Enclosing the natural occupation numbers of HCS⁻

HCS⁻ lies in the yz plane, with z pointing from C to S and H on the +y side. It has C–H = 1.15 Å, C–S = 1.69 Å and ∠HCS = 105°. Ĥ is the Coulomb Hamiltonian of 12 electrons (12 more are frozen) in 9 orbitals: 6a′² 7a′² 8a′² 9a′² 2a″² 10a′² of Hartree–Fock (RHF) in aug-cc-pVDZ, and the 3 virtual combinations closest to the STO-3G space. Its rounded integrals define a finite-basis problem, not the continuum one. Energies are in mEh, with totals counted from E(RHF) = −435.911 Eh. The Fock levels are 6a′ −781 (54% on S), 7a′ −508 (41% on S), 8a′ −292 (43% on S), 9a′ −197 (53% on C), 2a″ −163 (76% on S), 10a′ −68 (62% on S), 3a″ 409 (76% on C), 11a′ 732 (51% on S) and 12a′ 803 (51% on C). Percentages are uncertified weights of orbitals on atoms and, below, of vectors in excitations i → a of the RHF determinant (only the largest are listed).

ψ is the lowest of 1316 ¹A′ states (in Cs), and n₁ ≥ … ≥ n₉ are the eigenvalues of its spin-summed one-electron density matrix. Given sharp floors L under its energy and β under the next level, bound them from the energies E and occupations of trial states φ: configuration interaction truncated by excitation rank. Bounds are rounded outwards. Widths are taken from the printed bounds; other table entries, intermediate steps and diagnostics use unrounded values.

As an exception, sums of occupations come from their rounded bounds. The margin (±) from Weyl's inequality is rounded up.

The second ¹A′ level (78% 2a″ → 3a″), rounded down, is β = 226. A verified Cholesky factorization of Ĥ − β plus a rank-one term proves that only ψ lies below it (this step needs the whole matrix, and is not timed below). A converged Temple bound gives L ≈ −72.2111. By Eckart, the angle between φ and ψ has sin²θ ≤ (E − L)/(β − L). Half of any orbital's occupation is a probability, sin²α, and no measurement separates two states by more than their angle, so α moves by at most θ. By min–max this holds for each n_k.

CISD lies 3.9420 above L, so θ ≤ arcsin √(3.9420/298.211) ≈ 0.1153. Its n₇ = 0.0469 has α = 0.1537, so ψ's lies between 2 sin²(0.1537 − θ) and 2 sin²(0.1537 + θ), in [0.002, 0.142]. Its n₆ = 1.9666 has α = 1.4412, so ψ's lies between 2 sin²(1.4412 − θ) and 2 sin²(1.4412 + θ), in [1.882, 2]. Weyl's inequality with the trace distance gives only n₇ = 0.0469 ± 0.230, which does not even prove it positive. The last column divides by the uncertified true n₇ = 0.0587.
φ | dimension | ms to find φ | E − L | θ ≤ | true θ (uncertified) | n₆ of φ | of ψ | n₇ of φ | of ψ | width/n₇
RHF | 1 | <0.1 | 72.2 | 0.515 | 0.25 | 2 | [1.515, 2] | 0 | [0, 0.485] | 8.3
CISD | 106 | 1 | 3.94 | 0.116 | 0.046 | 1.9666 | [1.882, 2] | 0.0469 | [0.002, 0.142] | 2.4
CISDT | 396 | 10 | 2.19 | 0.0859 | 0.031 | 1.9604 | [1.898, 1.994] | 0.0536 | [0.012, 0.123] | 1.9
CISDTQ | 891 | 87 | 0.0915 | 0.0176 | 0.0052 | 1.9573 | [1.946, 1.967] | 0.0583 | [0.047, 0.071] | 0.41
CISDTQ5 | 1216 | 220 | 0.0113 | 0.00615 | 0.0017 | 1.9569 | [1.9532, 1.9605] | 0.0586 | [0.0545, 0.0629] | 0.14

With CISDTQ5's θ ≤ 0.00615:
occupation | φ's natural orbital | in φ | α | in ψ
n₁ | 49% 10a′ | 1.9991 | 1.5491 | [1.9984, 1.9996]
n₂ | 59% 6a′ | 1.9986 | 1.5447 | [1.9979, 1.9993]
n₃ | 46% 7a′ | 1.9823 | 1.4765 | [1.9798, 1.9845]
n₄ | 34% 10a′ | 1.9761 | 1.4614 | [1.9734, 1.9788]
n₅ | 57% 8a′ | 1.9716 | 1.4514 | [1.9686, 1.9745]
n₆ | 100% 2a″ | 1.9569 | 1.4235 | [1.9532, 1.9605]
n₇ | 100% 3a″ | 0.0586 | 0.1721 | [0.0545, 0.0629]
n₈ | 97% 11a′ | 0.0306 | 0.1239 | [0.0276, 0.0337]
n₉ | 97% 12a′ | 0.0261 | 0.1146 | [0.0234, 0.0290]

The weak occupations, from n₇ on, add up to [0.105, 0.126], while 12 less the others gives [0.102, 0.129]. Between 0.02 and 1.98, a common rule for choosing active orbitals, lie n₄ to n₉, and n₃ remains undecided. Lowering L by 0.1 would widen n₇ to [0.046, 0.073], by 1 to [0.025, 0.105] and by 10 to [0, 0.240].

Varying C–H, with new orbitals, CISDTQ5 gives:
C–H | E − L | β − L | θ ≤ | n₆ of φ | of ψ | n₇ of φ | of ψ
1.00 Å | 0.00801 | 299 | 0.00518 | 1.9576 (2a″) | [1.9545, 1.9606] | 0.0576 (3a″) | [0.0541, 0.0611]
1.15 Å | 0.0113 | 298 | 0.00615 | 1.9569 (2a″) | [1.9532, 1.9605] | 0.0586 (3a″) | [0.0545, 0.0629]
1.30 Å | 0.0150 | 295 | 0.00714 | 1.9559 (2a″) | [1.9515, 1.9600] | 0.0603 (3a″) | [0.0554, 0.0653]
1.60 Å | 0.0222 | 287 | 0.00880 | 1.9405 (10a′) | [1.934, 1.947] | 0.0680 (11a′) | [0.061, 0.075]
1.80 Å | 0.0252 | 269 | 0.00968 | 1.9330 (10a′) | [1.925, 1.940] | 0.0811 (11a′) | [0.073, 0.089]